Stark shift of ethyl isothiocyanate at 20 kV/cm

Treat ethyl isothiocyanate (SMILES CCN=C=S), with the dihedral C–C–N–C near 175°, as a rigid rotor with principal axes a, b and c, ignoring nuclear spin and any torsion or inversion (whose tunnelling can average away a component of a real dipole). Its calculated dipole (B3LYP/def2-SVPD) is 4.02 D along the a axis and 0.65 D along the b axis. With no angular momentum about the field, a state is a function of the field's direction n = (x, y, z) in the frame (a, b, c). In GHz, with its rounded rotational constants, a coupling of 0.5034 per D·kV/cm and L = −i n×∇ on the unit sphere,

H = 26.83 L_x² + 1.442 L_y² + 1.392 L_z² − 40.5x − 6.5y.

Bound its lowest eigenvalue E, and how well 20 kV/cm orients the dipole. All claims are about this model, not about experiment.

Bounds, including derived ones and any figure marked "at least", are rounded outwards (lower ones down, upper ones up), and the field term's minimum is rounded down. Gaps and percentages come from the printed bounds.

The field term alone gives E ≥ −41.0183. To use the kinetic energy, take Barta's bound E ≥ min Hψ/ψ with ψ = exp(k·n). The linear part of this local energy is (2.834k_x − 40.5)x + (28.222k_y − 6.5)y, when k_z = 0, and the rest is −26.83(n×k)_x² − 1.442(n×k)_y² − 1.392(n×k)_z². Cancelling the linear part, with k ≈ (14.3, 0.23, 0), proves E ≥ −296, worse than before. The better choice k = (3.4, 0.17, 0) has

Hψ/ψ ≈ −30.8644x − 1.7023y − 0.0402x² + 1.6092xy − 16.0915y² − 17.4449z².

Add 17.445(x² + y² + z² − 1), which is zero, and complete the squares:

17.4(x + 0.04623y − 0.8867)² + 1.316(y − 0.1046)² + 9.3×10⁻⁵ z² − 31.1426.

Done in exact fractions, this gives E ≥ −31.143.

From above, k = (3.75, 0.18, 0) has |⟨n⟩| = coth 2|k| − 1/(2|k|) = 0.8668206, with |k| = 3.754318, and energy (0.8668206/3.754318)(1.417·3.75² + 14.111·0.18² − 40.5·3.75 − 6.5·0.18). Hence E ≤ −30.629.

For a convergent ladder, keep the spherical harmonics up to J, and within the rest replace the field term by its minimum, about −41.0183. That lowers H and leaves only shell J + 1 coupled; higher shells lie above 1.392(J + 2)(J + 3) − 41.0183. At J = 0 the coupled levels solve E = −40.5²/[3(−38.18 − E)] − 6.5²/[3(−12.80 − E)], the rest of shell 1 lies at −12.75, and the bound is the least of all these.

J | lower | Ritz (upper) | gap/|E| | time
0 | −50 | 0 | 163% | 4 ms
1 | −45 | −22 | 75% | 5 ms
2 | −38.1 | −28.4 | 32% | 5 ms
3 | −32.0 | −30.2 | 5.9% | 7 ms
4 | −30.72 | −30.59 | 0.42% | 7 ms
5 | −30.6465 | −30.6398 | 0.022% | 8 ms
6 | −30.64353 | −30.64327 | 0.00085% | 10 ms
7 | −30.643433 | −30.643426 | 2.3×10⁻⁵% | 20 ms
8 | −30.643431 | −30.643430 | 3.3×10⁻⁶% | 20 ms

So the exponentials miss E by 1.6% from below and 0.047% from above, and the ladder passes them at J = 4 and J = 5. Second-order perturbation theory, −(40.5²/2.834 + 6.5²/28.222)/3 = −193, is too low by at least 160. Harmonic libration about the field, with quanta 10.69 and 13.06, gives half their sum less 41.0183, or −29.14, too high by at least 1.5. Taken alone, the dipole along a gives [−30.509, −30.508] and the dipole along b gives [−0.49725, −0.49724]; their sum is too low by at least 0.36.

E is concave in the field, and its slope against the relative field is −√(40.5² + 6.5²)⟨cos⟩, for the angle between dipole and field. At 19.8 and 20.2 kV/cm it is at least −30.29029 and −30.99686, against at most −30.64343 midway. So (−30.29029 + 30.64343)/0.01 ≤ √(40.5² + 6.5²)⟨cos⟩ ≤ (−30.64343 + 30.99686)/0.01, and for ethyl isothiocyanate ⟨cos⟩ lies in [0.86093, 0.86165]. The last Ritz state has ⟨n⟩ = (0.866, 0.042, 0), uncertified, for a dipole along (0.987, 0.158, 0). The next eigenvalue of this H, 2.834 above E without a field, lies in [−11.07593, −11.07590] by the last row's matrices, which is 19.5675 to 19.5676 above it.

Gaps and ratios use the printed bounds unless stated. Intermediate decimals and uncertified values are each rounded from full precision. The comparisons with E use the table's best bounds, which are tighter than the worked exponentials'.